Boundary terms in a cluster bound for the extended Hubbard model on the square-kagome lattice at n = 1/4

Spin-½ electrons move on an infinite two-dimensional lattice with sites A, B, C, D, E and F in each cell. Each cell's bonds, with the far end's cell offset in brackets, are of two types:
  α: A–B, A–C, B–D, C–D
  β: A–E, A–F, B–E, C–F, E–C(1,0), E–D(1,0), F–B(0,1), F–D(0,1)
Each site has four bonds.

  H = Σ_bonds [−t T_ij + V n_i n_j] + Σ_sites U d_i,

with T_ij = Σ_σ (c†_iσ c_jσ + h.c.), n_i = n_i↑ + n_i↓ and d_i = n_i↑ n_i↓. Here t = 1, V = 3 and U = 4. There are n = 1/4 electrons per site, or 3/2 per cell, and e is the ground-state energy per site.

Take the cluster A00 B00 C00 E00 F00, with sites numbered 1 to 5 in that order. Sites are named by position, so B10 is site B of cell (1,0). Which equalities between the means of equivalent operators raise its lower bound on e most, starting from equal weights?

Bounds are rounded outwards (lower ones down, upper ones up). Gaps and percentages come from the printed numbers.

Averaging a ground state over the lattice's symmetries keeps its energy and gives equivalent terms equal means. The equivalent sites are A ~ B ~ C ~ D and E ~ F. So if a cluster operator h has the same total coefficient, for each type of term, as one cell of H − μ Σ n_i, then 6e − 1.5μ = ⟨h⟩, which is at least the lowest level λ of h over all sectors of particle number and Sᶻ. Each bound has its own best μ, and a cluster's means refer to a mixture of the lowest states of h with the right density. The cluster has the bonds α 12 13, β 14 15 24 35. Equal weights give
  h = −2(T_12 + T_13 + T_14 + T_15 + T_24 + T_35) + (16/3)(d_1 + d_2 + d_3) + 4(d_4 + d_5) + 6(n_1 n_2 + n_1 n_3 + n_1 n_4 + n_1 n_5 + n_2 n_4 + n_3 n_5) − μ[(4/3)(n_1 + n_2 + n_3) + (n_4 + n_5)],
and e ≥ −0.9151 at μ ≈ −1.34. The largest sector has 100 states. Some of the means that should agree are (uncertified)
  T_14 0.554, T_24 0.437;
  n_1 0.366, n_2 0.203.

Upper bounds come from trial states. Uncorrelated sites, filled at random so as to minimize just the on-site terms, have energy 0.375. A Hartree–Fock state in a doubled cell (local spins up to 0.08, hardly any net spin) gives e ≤ −0.5838. Separate strips holding 11/12 of the bonds, in matrix-product states of bond dimension 120, give e ≤ −0.6212. A gap is the distance from a lower bound to −0.6212, relative to the energy 0.375 + 0.6212 = 0.9962 gained over the uncorrelated sites.

If operators O₁ and O₂ are equivalent in the lattice, a multiple of O₁ − O₂ may be added to h, and the best one forces ⟨O₁⟩ = ⟨O₂⟩. Below, operators are averaged over the permutations generated by (2 3)(4 5). We write X_ij = Σ_σ (c†_iσ c_jσ + h.c.) n_i,−σ and Y_ij = Σ_σ (c†_iσ c_jσ + h.c.)(n_i,−σ − n_j,−σ)². For the five types of operator whose means disagree most, among simple ones on up to three orbitals, imposing just the most violated relation gives
  n_1 − n_2, with mean 0.163: e ≥ −0.8944;
  T_14 − T_24, with mean 0.117: e ≥ −0.9036;
  Y_14 − Y_24, with mean 0.046: e ≥ −0.9011;
  X_14 − X_24, with mean 0.035: e ≥ −0.9029;
  X_12 − X_21, with mean 0.025: e ≥ −0.9082.
Each step below makes such trials and keeps the best, reoptimizing all coefficients. An arrow is a translation, and ~ another symmetry.
step | O₁ | O₂ | their sites | ⟨O₁⟩, ⟨O₂⟩ before | both after | lower bound | its rise as a share of the starting gap
1 | n_1 | n_2 | A00 ~ B00 | 0.366, 0.203 | 0.256 | −0.8944 | 7.0%
2 | T_24 | T_14 | B00 E00 ~ A00 E00 | 0.494, 0.462 | 0.477 | −0.8834 | 3.7%
3 | Y_14 | Y_24 | A00 E00 ~ B00 E00 | 0.042, 0.021 | 0.029 | −0.8799 | 1.2%

Step 3 brings in operators that h did not contain. Rounded to three decimals, the final certificate, at μ = −1.32, adds to h
  4.407(n_1 − n_2) + 3.397(T_24 − T_14) + 2.149(Y_14 − Y_24).
With 0, 1, 2, … electrons the lowest levels are about 0.00, −3.299, −3.299, −0.18, 3.94, 18.31, 33.22, 50.96, 68.80, 123.22, 183.84. The proved minimum gives e ≥ [−3.2991 − 1.32 × 1.5]/6 ≥ −0.8799.

Optimizing the weights of H's terms imposes 4 relations and gives −0.8799. Whole families, with S_i the spin at i, P_ij = c†_i↑ c†_i↓ c_j↓ c_j↑ + h.c., S_ij = ½ c†_i σ c_j + h.c. (σ being the Pauli matrices) and R_kij = c†_k↑ c†_k↓ (c_i↓ c_j↑ + c_j↓ c_i↑) + h.c., add next to nothing to that. The trials were of S_i·S_j, P_ij, X_ij, Y_ij, n_i d_j, d_i d_j, n_k T_ij, S_k·S_ij, R_kij, d_k T_ij, n_k S_i·S_j and d_k S_i·S_j, alone and in combination.

The gap 0.2587 of the best bound splits among the terms of H by the difference of their uncertified means:
term | coefficient per site | mean in the bound | in the best trial state | part of the gap
d_i on A, B, C and D | 8/3 | 0.0046 | 0.0064 | 0.0048
d_i on E and F | 4/3 | 0.0025 | 0.0035 | 0.0013
T_ij on α bonds | −2/3 | 0.4911 | 0.4623 | 0.0192
n_i n_j on α bonds | 2 | 0.0166 | 0.0251 | 0.0170
T_ij on β bonds | −4/3 | 0.4743 | 0.3505 | 0.1651
n_i n_j on β bonds | 4 | 0.0078 | 0.0206 | 0.0512
These approximate parts add up to 0.2586.

Result: −0.8799 ≤ e ≤ −0.6212, a gap of 26%. The lower bound comes from step 3, as worked above. The best mean-field energy found, −0.5838, is too high by 0.0374 to 0.2961.